The 0–0 Franck–Condon factor for ³¹P₂ → ³¹P₂⁺

In the photoionization of ³¹P₂, each electronic state has a vibrational Hamiltonian H = −B d²/dρ² + V on ρ = r/rₑ > 0, where r is the bond length and z = 1 − 1/ρ. In cm⁻¹, for the reduced mass 15.487 u, without rotation or electron spin:

³¹P₂ (¹Σ⁺): rₑ = 1.908 Å, B = 0.299, V = 507000z² − 540000z³ − 1030000z⁴ + 160000z⁵ + 36000000z⁶, fitted to CCSD(T)/def2-TZVPP energies from 1.70 to 2.16 Å.
³¹P₂⁺ (²Π): rₑ = 1.989 Å, B = 0.2751, V = 423400z² − 488000z³ − 598000z⁴ + 88000z⁵ + 21000000z⁶, fitted to CCSD(T)/def2-TZVPP energies from 1.78 to 2.27 Å.

Outside those ranges each V is only made to keep a single well. These rounded numbers define the problem. Use energy bounds to enclose q, the squared overlap in r of the two exact ground states. All claims are about this model, not about experiment.

Bounds, including any figure marked "at least", are rounded outwards (lower ones down, upper ones up), with Eckart's ε − L and α rounded up, and β − L down. Percentages, ratios and ⟨V⟩ (as ε less the kinetic energy) come from the printed numbers, but ε − L for several functions does not.

If a trial state has energy ε, and L ≤ E₀ and ε < β ≤ E₁, then Eckart's inequality limits its angle α from the ground state: sin²α ≤ (ε − L)/(β − L), in radians. A better L is Temple's, ε − σ²/(β − ε), where σ² is the energy variance. Kratzer's potential D(z − η)² supplies a first L, and β, through its levels D(1 − η)²(1 − g/n²), with g = D/B and n = v + ½ + √(g + ¼).

For ³¹P₂, V ≥ 415000z² (g = 1388000) gives L = 352.1, and V ≥ 418000(z − 0.0007)² − 2 gives β = 1055.1. The state ρ^1298.8 exp(−1297ρ) has kinetic energy 0.299·1297²/2596.6 = 193.707 and ⟨V⟩ ≈ 194.717, so ε ≤ 388.424. Then sin²α ≤ 36.4/703.0, and α ≤ 0.230. Its energy variance is 99.45, so Temple's bound is L = 388.274, which gives sin²α ≤ 0.150/666.8 and α ≤ 0.0150. On a grid, uncertified, α = 0.0043.

For ³¹P₂⁺, V ≥ 336000z² (g = 1221400) gives L = 303.8, and V ≥ 338000(z − 0.0007)² − 1 gives β = 910.7. The state ρ^1237.86 exp(−1236ρ) has kinetic energy 0.2751·1236²/2474.72 = 169.825 and ⟨V⟩ ≈ 170.690, so ε ≤ 340.515. Then sin²α ≤ 36.8/606.9, and α ≤ 0.249. Its energy variance is 94.05, so Temple's bound is L = 340.349, which gives sin²α ≤ 0.166/570.3 and α ≤ 0.0171. On a grid, uncertified, α = 0.0048.

In r the trial states decay as exp(−679.76939r) and exp(−621.41780r), and peak at 1.9106 and 1.9920 Å. With I(n, k) = Γ(n)/kⁿ their overlap is

I(2537.66, 1301.18719)/√(I(2598.6, 1359.53878)·I(2476.72, 1242.8356)) ≈ 0.57608 ≈ cos 0.95688.

Angles between states obey the triangle inequality, so with Temple's bounds the exact states are 0.95688 ± 0.0321 apart, and 0.301 ≤ q ≤ 0.363. The table's later rows mix in neighbouring powers of ρ, equally on both sides, and θ is the angle between the two trial states.

functions | L from | ε − L of ³¹P₂ | α of ³¹P₂ | ε − L of ³¹P₂⁺ | α of ³¹P₂⁺ | θ | q | width/0.332057 | time
1 | Kratzer | 36.4 | 0.230 | 36.8 | 0.249 | 0.9569 | [0.01, 0.79] | 235% | –
1 | Temple | 0.150 | 0.0150 | 0.166 | 0.0171 | 0.95688 | [0.301, 0.363] | 19% | 7 ms
3 | Temple | 0.149 | 0.0150 | 0.165 | 0.0171 | 0.95717 | [0.301, 0.363] | 19% | 8 ms
5 | Temple | 2.83×10⁻⁵ | 0.000207 | 4.93×10⁻⁵ | 0.000295 | 0.9566801 | [0.33157, 0.33253] | 0.29% | 20 ms
7 | Temple | 2.15×10⁻⁶ | 5.68×10⁻⁵ | 1.92×10⁻⁶ | 5.81×10⁻⁵ | 0.9566769 | [0.33194, 0.33216] | 0.066% | 20 ms
9 | Temple | 1.63×10⁻⁹ | 1.57×10⁻⁶ | 8.85×10⁻⁹ | 3.94×10⁻⁶ | 0.956676578 | [0.332046, 0.332057] | 0.0033% | 40 ms

Three functions gain almost nothing over one. From 1 to 9 functions the sum of Temple's two gaps shrinks 3.0×10⁷-fold, but that of the angles, which go as their square roots, only 5800-fold. In the last row ³¹P₂⁺ contributes 72% of the total. Harmonic states exp(−a(r − rₑ)²/2), with a₁ = 357.694 and a₂ = 313.589 Å⁻² and centres 0.081 Å apart, would give q = [2√(a₁a₂)/(a₁ + a₂)]·exp(−0.081²a₁a₂/(a₁ + a₂)) ≈ 0.33338, too high by at least 0.0013. In the Franck–Condon approximation, at least 66.7% of the transitions leave ³¹P₂⁺ vibrationally excited. The nine functions put the zero-point energies in [388.38052, 388.38053] and [340.46824, 340.46825], so it changes by an amount in [−47.91229, −47.91227] cm⁻¹.

Gaps and ratios use the printed bounds unless stated. Intermediate decimals and uncertified values are each rounded from full precision.